³⁴S in the d5/2–s1/2–d3/2 shell model with a quadrupole force, spin 0

³⁴S is modelled as eight protons and ten neutrons outside an inert ¹⁶O core, in the finite basis of the orbits 0d5/2, 1s1/2 and 0d3/2 at ε = 0, 0.9 and 5.1 MeV. They interact only through the force −0.4 MeV·(r₁r₂/b²)² P₂(cos θ₁₂) between distinct nucleons, for oscillator orbitals of length b. Bound E, the lowest of the 216 levels with spin I = 0.

Bounds are rounded outwards (lower ones down, upper ones up). Gaps come from the printed numbers.

Diagonal elements of the interaction V, in MeV:
d5/2–d5/2, J = 0…5: −1.12, −0.74, −0.11, 0.46, 0.56, −0.40
d5/2–s1/2, J = 2, 3: 0.16, −0.80 (T = 0) and −0.16, 0.80 (T = 1)
d5/2–d3/2, J = 1…4: −0.87, 0.30, 0.43, −0.40 (T = 0) and −0.70, −0.08, 0.80, −0.16 (T = 1)
s1/2–s1/2, J = 0, 1: 0, 0
s1/2–d3/2, J = 1, 2: −0.80, −0.16 (T = 0) and 0.80, 0.16 (T = 1)
d3/2–d3/2, J = 0…3: −0.98, −0.20, 0.59, −0.20
Between J = 0 pairs in d5/2, s1/2, d3/2, V ≈ [−1.12, −1.39, −0.34; −1.39, 0, −1.13; −0.34, −1.13, −0.98].

Average over all determinants of protons (d5/2)⁶ (s1/2)², neutrons (d5/2)⁶ (s1/2)² (d3/2)². Pair counts times means of the unrounded V, isospin 0 then 1, are 21·(−0.160) + 45·0.224 for d5/2–d5/2, 12·(−0.400) + 36·0.400 for d5/2–s1/2, 6·(−0.070) + 18·0.070 for d5/2–d3/2, 2·(−0.400) + 6·0.400 for s1/2–d3/2 and 1·0.327 for d3/2–d3/2, with a mean of 0 for the other 6 pairs. With Σε = 13.8, this centroid, taken without regard to spin, is 32.89.

H is the sum over 153 pairs of V + (ε₁ + ε₂)/17, whose lowest eigenvalues, with their (J, T), are at least −2.452 (0, 1), −2.435 (1, 0), −1.773 (3, 0), −1.668 (2, 1), −1.596 (2, 0), −1.486 (1, 0) and −0.522 (2, 1). So E ≥ 153·(−2.452) ≥ −375.16. By Yang's bound one pair state holds at most 18·8/(2·24) = 3 pairs, so filling the multiplets gives E ≥ 9·(−2.452) + 9·(−2.435) + 21·(−1.773) + 45·(−1.668) + 15·(−1.596) + 9·(−1.486) + 45·(−0.522) ≥ −217.08.

Minimizing ⟨H⟩ over two-body density matrices that obey necessary conditions gives a lower bound. Coupled to good angular momentum, the matrix has 63 entries, with ⟨I²⟩ = 0 and ⟨T²⟩ ≥ 2. D, Q and G require ⟨O†O⟩ ≥ 0 for O = aa, a†a† and a†a, and T1 and T2 require ⟨O†O + OO†⟩ ≥ 0 for a†a†a† and a†a†a, in blocks labelled by the rank and isospin of O. Where a row's optimum clearly violates a block not yet imposed, one is named. The last row gives up isospin averaging, to fix exactly Z = 8 valence protons.
conditions | blocks, largest size | E ≥ | gap | violated eigenvalue | time
D | 10, 5 | −248.20 | 5830% | G(1, 0): −27 | 20 ms
DQ | 20, 5 | 14.80 | 282% | G(1, 0): −1.3 | 30 ms
DG | 22, 8 | 14.04 | 298% | Q(1, 0): −0.26 | 60 ms
DQG | 32, 8 | 25.71 | 51% | T2(3/2, 1/2): −0.12 | 80 ms
+T1 | 45, 22 | 26.08 | 44% | T2(1/2, 1/2): −0.11 | 0.2 s
+T2 | 60, 66 | 26.93 | 26% | – | 1 s
+sharp Z | 64, 130 | 27.55 | 13% | – | 20 s
From above, diagonalization (4,206 states, 0.7 s) gives 28.15. So 27.55 ≤ E ≤ 28.15 MeV, with the lower bound from the +sharp Z row, whose own certificate isn't printed. Gaps to that upper bound are shares of 4.74 MeV, the trial state's gain below the centroid.

In the trial state, the DQG certificate's squares make up its gap of 2.44 MeV (G 78%, Q 22%). Of its 12 G blocks, these matter most. Listed, from unrounded values, are the lowest eigenvalue at the DQ optimum, the MeV lost if the block is dropped, its squares' value in the trial state, and the main transitions in its leading square (where that is well determined).
block | eigenvalue | loss | value | transitions
(1, 0) | −1.26 | 3.3 | 0.12 | –
(1, 1) | −0.58 | 0.88 | 1.45 | 61% d3/2→d5/2, 15% s1/2→s1/2, 14% d5/2→d5/2
(2, 0) | −0.98 | 0.70 | 0.21 | 54% d3/2→d5/2, 14% s1/2→d3/2, 11% s1/2→d5/2
(2, 1) | −0.07 | 0.051 | 0.07 | 44% s1/2→d5/2, 33% d3/2→d5/2, 18% d3/2→s1/2
(3, 0) | −0.68 | 0.0093 | 0.03 | 62% d3/2→d3/2, 24% s1/2→d5/2, 10% d3/2→d5/2

The orbits' occupations (uncertified), and the number of pairs in the fullest J = 0 isotriplet:
optimum | d5/2 | s1/2 | d3/2 | pairs
DQ | 11.37 | 2.64 | 4.00 | 9.26
DQG | 10.92 | 2.71 | 4.36 | 3.02
+T1 | 10.68 | 2.83 | 4.50 | 3.29
+T2 | 11.01 | 2.86 | 4.13 | 2.69
diagonalization | 11.25 | 2.97 | 3.78 | 2.95

The lowest level of each of these spins, with the same H, has these two lower bounds and upper bound:
I | DQG | +T2, proton number fixed exactly | E ≤
0 | 25.71 | 27.55 | 28.15
2 | 26.49 | 28.39 | 29.22
4 | 28.47 | 30.55 | 31.48
6 | 31.81 | 34.16 | 35.08
8 | 36.65 | 39.33 | 40.06
10 | 43.13 | 46.33 | 46.34
Above the I = 0 level, I = 2 lies at 0.24 to 1.67, I = 4 lies at 2.40 to 3.93 and I = 6 lies at 6.01 to 7.53 MeV, and I = 8 and 10 lie above it too.